Three-index conditions on a few orbitals: AlO₂, (11e, 8o)

The model geometry is linear, with these bond lengths in Å: each Al–O 1.65. H is the Coulomb Hamiltonian of 11 electrons in the 8 natural orbitals of a ²B₃g CASSCF/cc-pVDZ solution, with 9 inner orbitals (4 ag, 3 b₁u, 1 b₂u, 1 b₃u) kept full. This finite model is defined by its integrals in double precision, and its lower bounds say nothing about the continuum.

Orbitals (D2h labels; main atomic weights):
1 (b₁u): mainly s (σ); O 2s 78%, O 2p 14%
2 (ag): nonbonding σ; O 2s 56%, O 2p 43%
3 (b₃u): π(Al–O); O 2p 81%, Al 3p 18%
4 (b₂g): nonbonding π; O 2p 99%
5 (b₂u): π(Al–O); O 2p 74%, Al 3p 26%
6 (b₃g): nonbonding π; O 2p 99%
7 (b₂u): π*(Al–O); Al 3p 73%, O 2p 26%
8 (b₃u): π*(Al–O); Al 3p 79%, O 2p 18%

The determinant Φ with occupations |22222100⟩ and unpaired spins up lies at −391.5147 hartree. E is H's lowest doublet eigenvalue, in millihartree (mEh) from there, and −E will be called the correlation energy. On which orbitals must T1 and T2′ be imposed to mend the DQG lower bound?

Energy bounds are rounded outwards (lower ones down, upper ones up). The gaps and percentages that follow come from the printed numbers.

⟨H⟩ is linear in the one- and two-electron density matrices (the moments), so its minimum under conditions that every state obeys is a lower bound, here certified in interval arithmetic. The minimizing moments are called the optimum. With annihilators a, occupations n = a†a and their total N, ⟨B†B⟩ ≥ 0 for any linear combination B of monomials aa (D), a†a† (Q) or a†a (G). For aaa (T1) or a†aa (T2), the three-electron terms cancel in ⟨B†B + BB†⟩ ≥ 0. T2′ is ⟨B†B + CC†⟩ ≥ 0, where C is of type a†aa and B adds single annihilators to it. With S_z = S = 1/2, the sum rules are ⟨X(N↑ − 6)⟩ = ⟨X(N↓ − 5)⟩ = ⟨XS₊⟩ = 0 for X = 1 or a†a.

Full CI (126 ²B₃g functions) gives a state Ψ with the leading weights |22222100⟩ 0.861, |22221110⟩ 0.056, |22211201⟩ 0.043, |22121111⟩ 0.013, |22220120⟩ 0.013, |22210211⟩ 0.0033 and occupations 1.999, 1.999, 1.977, 1.947, 1.852, 1.047, 0.102, 0.077. Another doublet lies only about 6.0 mEh higher, so an optimum may resemble a mixture of states more than Ψ. Ψ proves E ≤ −110.057 and is numerically exact, so a lower bound's gap to that is its own slack. DQG gives E ≥ −120.08 in 0.2 s, a gap of 10.023 mEh, or 9.1% of the correlation energy.

Restricted to k orbitals, T1 and T2′ are matrices with one row for each operator, or C(2k,3) + 2k C(2k,2) + 2k rows. The DQG optimum, with (uncertified) occupations 1.999, 1.999, 1.910, 1.658, 1.876, 1.350, 0.114, 0.093, violates them by over 10⁻⁵ on 9 of the 28 pairs, 39 of the 56 triples and 64 of the 70 quadruples of orbitals. An eigenvalue is the least value of a condition's mean square over B with coefficients of norm 1. Each line below adds the conditions on one of the most violated sets to DQG, or on all sets of a size at once, as separate matrices.
orbitals | rows | lowest eigenvalue | E ≥ | DQG gap closed
{4,8} | 32 | −0.0034 | −120.06 | 0.2%
{6,7} | 32 | −0.0029 | −120.03 | 0.5%
{3,4,8} | 116 | −0.028 | −119.02 | 11%
{5,6,7} | 116 | −0.028 | −119.13 | 9.5%
{6,7,8} | 116 | −0.024 | −119.03 | 10%
{1,3,4,8} | 288 | −0.028 | −119.02 | 11%
{2,3,4,8} | 288 | −0.028 | −119.01 | 11%
{3,4,5,8} | 288 | −0.028 | −118.62 | 15%
{3,4,6,8} | 288 | −0.028 | −118.98 | 11%
all pairs | 896 | – | −120.00 | 0.8%
all triples | 6496 | – | −118.51 | 16%

Now grow the best of those quadruples, 3 [π(Al–O)], 4 [nonbonding π], 5 [π(Al–O)] and 8 [π*(Al–O)], by adding each time the orbital that exposes the lowest eigenvalue. The DQG optimum violates T1 on the set. For B = a₈↓a₄↓a₃↓ (braces are anticommutators), {B†, B} = n₃↓n₄↓n₈↓ + (1−n₃↓)(1−n₄↓)(1−n₈↓) = 1 − n₃↓ − n₄↓ − n₈↓ + n₃↓n₄↓ + n₃↓n₈↓ + n₄↓n₈↓ has the rounded mean 0.000 in Ψ, but −0.028 in that optimum.
The DQG optimum violates T2′ on the set. Take B₁ = a†₄↑a₄↓a₃↓ and B₂ = a†₈↑a₈↓a₃↓.
rounded mean of | Ψ | DQG
{B₁†, B₁} = n₃↓(1−n₄↑)n₄↓ + (1−n₃↓)n₄↑(1−n₄↓) = n₄↑ − n₃↓n₄↑ + n₃↓n₄↓ − n₄↑n₄↓ | 0.025 | 0.025
{B₂†, B₂} = n₃↓(1−n₈↑)n₈↓ + (1−n₃↓)n₈↑(1−n₈↓) | 0.023 | 0.013
{B₁†, B₂} = [n₃↓ + (1−n₃↓)]a†₄↓a†₈↑a₈↓a₄↑ = a†₄↓a†₈↑a₈↓a₄↑ | −0.024 | −0.025
For B = B₁ + B₂, the last column gives ⟨B†B + BB†⟩ = 0.025 + 0.013 − 2×0.025 = −0.012, against 0.000 in Ψ. With 288 rows on {3,4,5,8} (0.3 s), E ≥ −118.62: 15% of the DQG gap is closed.

Adding orbital 1, 2, 6 or 7 would expose an eigenvalue of −0.00002, −0.00020, −0.0092 or −0.013, so 7 [π*(Al–O)] is next. The previous optimum violates T1 on the enlarged set. Take B₁ = a₇↓a₄↓a₃↓ and B₂ = a₈↓a₅↓a₄↓.
rounded mean of | Ψ | optimum
{B₁†, B₁} = n₃↓n₄↓n₇↓ + (1−n₃↓)(1−n₄↓)(1−n₇↓) = 1 − n₃↓ − n₄↓ − n₇↓ + n₃↓n₄↓ + n₃↓n₇↓ + n₄↓n₇↓ | 0.030 | 0.049
{B₂†, B₂} = n₄↓n₅↓n₈↓ + (1−n₄↓)(1−n₅↓)(1−n₈↓) | 0.006 | 0.001
{B₁†, B₂} = −[n₄↓ + (1−n₄↓)]a†₃↓a†₇↓a₈↓a₅↓ = −a†₃↓a†₇↓a₈↓a₅↓ | −0.012 | −0.019
In the last column the cross term's size exceeds the Cauchy–Schwarz limit √(0.049×0.001) = 0.007. For B = B₁ + 2B₂, ⟨B†B + BB†⟩ = 0.049 + 4×0.001 − 4×0.019 = −0.023, against 0.006 in Ψ.
The previous optimum violates T2′ on the enlarged set. Take B₁ = a†₅↓a₄↓a₃↓ and B₂ = a†₇↓a₈↓a₄↓.
rounded mean of | Ψ | optimum
{B₁†, B₁} = n₃↓n₄↓(1−n₅↓) + (1−n₃↓)(1−n₄↓)n₅↓ = n₅↓ + n₃↓n₄↓ − n₃↓n₅↓ − n₄↓n₅↓ | 0.092 | 0.110
{B₂†, B₂} = n₄↓(1−n₇↓)n₈↓ + (1−n₄↓)n₇↓(1−n₈↓) | 0.008 | −0.001
{B₁†, B₂} = −[n₄↓ + (1−n₄↓)]a†₃↓a†₇↓a₈↓a₅↓ = −a†₃↓a†₇↓a₈↓a₅↓ | −0.012 | −0.019
The last column's −0.001 for B₂ is already impossible, and the cross term makes it worse. For B = B₁ + 4B₂, ⟨B†B + BB†⟩ = 0.110 − 16×0.001 − 8×0.019 = −0.058, against 0.124 in Ψ. With 580 rows on {3,4,5,7,8} (0.5 s), E ≥ −116.95: 31% of the DQG gap is closed.

Adding orbital 1, 2 or 6 would expose an eigenvalue of −0.0015, −0.0014 or −0.017, so 6 [nonbonding π] is next. The previous optimum violates T1 on the enlarged set. Take B₁ = a₈↓a₆↓a₅↓ and B₂ = a₇↓a₅↓a₄↓.
rounded mean of | Ψ | optimum
{B₁†, B₁} = n₅↓n₆↓n₈↓ + (1−n₅↓)(1−n₆↓)(1−n₈↓) = 1 − n₅↓ − n₆↓ − n₈↓ + n₅↓n₆↓ + n₅↓n₈↓ + n₆↓n₈↓ | 0.030 | 0.045
{B₂†, B₂} = n₄↓n₅↓n₇↓ + (1−n₄↓)(1−n₅↓)(1−n₇↓) | 0.023 | 0.012
{B₁†, B₂} = −[n₅↓ + (1−n₅↓)]a†₆↓a†₈↓a₇↓a₄↓ = −a†₆↓a†₈↓a₇↓a₄↓ | 0.023 | 0.032
In the last column the cross term's size exceeds the Cauchy–Schwarz limit √(0.045×0.012) = 0.023. For B = B₁ − 2B₂, ⟨B†B + BB†⟩ = 0.045 + 4×0.012 − 4×0.032 = −0.035, against 0.030 in Ψ.
The previous optimum violates T2′ on the enlarged set. Take B₁ = a†₄↓a₇↓a₆↓ and B₂ = a†₈↓a₇↓a₅↓.
rounded mean of | Ψ | optimum
{B₁†, B₁} = (1−n₄↓)n₆↓n₇↓ + n₄↓(1−n₆↓)(1−n₇↓) = n₄↓ − n₄↓n₆↓ − n₄↓n₇↓ + n₆↓n₇↓ | 0.877 | 0.702
{B₂†, B₂} = n₅↓n₇↓(1−n₈↓) + (1−n₅↓)(1−n₇↓)n₈↓ | 0.025 | 0.012
{B₁†, B₂} = [n₇↓ + (1−n₇↓)]a†₆↓a†₈↓a₅↓a₄↓ = a†₆↓a†₈↓a₅↓a₄↓ | −0.135 | −0.112
In the last column the cross term's size exceeds the Cauchy–Schwarz limit √(0.702×0.012) = 0.092. For B = B₁ + 5B₂, ⟨B†B + BB†⟩ = 0.702 + 25×0.012 − 10×0.112 = −0.118, against 0.152 in Ψ. With 1,024 rows on {3,4,5,6,7,8} (1.0 s), E ≥ −112.08: 80% of the DQG gap is closed.

Adding orbital 1 or 2 would expose an eigenvalue of −0.0011 or −0.0012, so 2 [nonbonding σ] is next. With 1,652 rows on {2,3,4,5,6,7,8} (1.5 s), E ≥ −111.485: 86% of the DQG gap is closed.

Orbital 1 [mainly s (σ)] comes last. With 2,496 rows on {1,2,3,4,5,6,7,8} (3.2 s), E ≥ −110.714: 93% of the DQG gap is closed, and 0.657 mEh (0.60% of the correlation energy) is left.

Leaving one orbital out loses part of the full gain, from DQG to T1 and T2′ on all orbitals:
orbital | occupation in Ψ | E ≥ | share of the full gain lost
1 [mainly s (σ)] | 1.999 | −111.485 | 8.2%
2 [nonbonding σ] | 1.999 | −111.489 | 8.3%
3 [π(Al–O)] | 1.977 | −116.72 | 64%
4 [nonbonding π] | 1.947 | −116.62 | 63%
5 [π(Al–O)] | 1.852 | −116.96 | 67%
6 [nonbonding π] | 1.047 | −116.53 | 62%
7 [π*(Al–O)] | 0.102 | −117.18 | 69%
8 [π*(Al–O)] | 0.077 | −117.70 | 75%

So 6 of the 8 orbitals, with 41% of the rows, bring 85% of what all 8 gain.